Dicke model of 10 + 10 qubits with a diamagnetic term and a direct dipole coupling

Qubits with Pauli matrices X, Y, Z form groups of N = 10 and 10, and Σₛ sums over group s. They couple to an untruncated mode through q = a + a† and yₛ = ΣₛXᵢ/√Nₛ. In units of a's quantum,
H = a†a + Σ₁Zᵢ + 2Σ₂Zᵢ + 0.25q² + 0.2qy₁ + 0.2qy₂ + 0.5y₁y₂.
Enclose the ground energy E over all spin sectors, and ⟨q²⟩.

Bounds and percentage ranges are rounded outwards (lower ends down, upper ends up), and product states' energies are rounded up. Gaps and percentage errors come from the printed numbers.

With |A|² = A†A, a†a = |a − a†|²/4 + q²/4 − 1/2, so the commuting coordinates x = (q, y₁, y₂) have the potential xᵀKx/4, with K = [2, 0.4, 0.4; 0.4, 0, 1; 0.4, 1, 0]. The qubits' splittings are Δ = 2, 4. If each group were an oscillator (Holstein–Primakoff), the squared frequencies would be the eigenvalues of diag(1, 2, 4)(K + diag(0, 2, 4)), so z³ − 22z² + 95.04z − 106.88 = 0 and z ≈ 1.85, 3.46, 16.7. The unrounded roots estimate E as (Σ√z − 7)/2 − 30 ≈ −29.847087. A product state with ⟨X⟩ = 0, 0, and each mode in its best Gaussian state, gives E ≤ −29.792893. Ritz's method on 3751 permutation-symmetric states about it gives E ≤ −29.846731, a gain of C ≈ 0.0538.

From below, subtract |A|²/4 for one operator A on each mode and each qubit, as if the ground state were a Gaussian in x.
For a: A = (a − a†) + 1.399q + 0.106y₁ + 0.068y₂. Its commutator leaves (1.399 − 1)/2 = 0.1995.
For a qubit of group 1: A = −icY + 1.421(X − y₁/√10) + (0.15q + 1.375y₁ + 0.237y₂)/√10. Its own X has the weight 1.421 + (1.375 − 1.421)/10 = 1.4164, so c = 2/1.4164 ≈ 1.4120305 makes the commutator supply Z. In the sum over the group, Σ(X − y/√N)² = N − y² and its cross terms cancel, so the group costs 10(c² + 1.421²)/4 ≤ 10.032678.
For a qubit of group 2: A = −icY + 2.004(X − y₂/√10) + (0.136q + 0.335y₁ + 1.988y₂)/√10. Its own X has the weight 2.004 + (1.988 − 2.004)/10 = 2.0024, so c = 4/2.0024 ≈ 1.9976029, and the cost is 10(c² + 2.004²)/4 ≤ 20.016084.
Let W's rows be the linear forms in x that end each A. What is left of K is
K + diag(0, 1.421², 2.004²) − WᵀW = [0.001803, −0.000104, −0.00105; −0.000104, 0.005155, 0.000937; −0.00105, 0.000937, 0.003079].
That is positive semidefinite, with the nonzero pivots 0.0018, 0.0051, 0.0023, so E ≥ 0.1995 − 10.032678 − 20.016084 = −29.849262.

With more digits, and with parts of W left out:
restriction | lower bound | gap/C | time
no x in the mode's A (adiabatic) | −30.544 | 13 | 10 ms
W diagonal | −30.374 | 9.8 | 10 ms
no q in the qubits' A | −29.872 | 0.47 | 10 ms
no y in the mode's A | −29.8524 | 0.11 | 20 ms
no restriction | −29.846814 | 0.0015 | 20 ms
The oscillator estimate is too low by 0.50% to 0.67% of C.

Re-optimized squares give H + 0.01q² ≥ −29.839635 and H − 0.01q² ≥ −29.854069. Subtracting E ≤ −29.846731 and dividing shows 0.7096 ≤ ⟨q²⟩ ≤ 0.7338 in the ground state, where a's vacuum has 1.

With one thing changed, and C taken afresh in each row:
change | product state's energy (⟨X⟩ = 0) | oscillator estimate | E | gap/C
mode–qubit couplings × 0.25 | −29.792893 | −29.836931 | [−29.836710, −29.836644] | 0.0015
× 0.5 | −29.792893 | −29.838941 | [−29.838710, −29.838641] | 0.0015
× 0.75 | −29.792893 | −29.842314 | [−29.842066, −29.841992] | 0.0015
× 1.5 | −29.79289 | −29.86106 | [−29.86071, −29.86059] | 0.0018
× 2 | −29.79289 | −29.88155 | [−29.88106, −29.88088] | 0.0020
each N × 4 | −119.792893 | −119.847087 | [−119.847021, −119.846995] | 4.8e-4
each N × 20 | −599.792893 | −599.847087 | [−599.847081, −599.847068] | 2.4e-4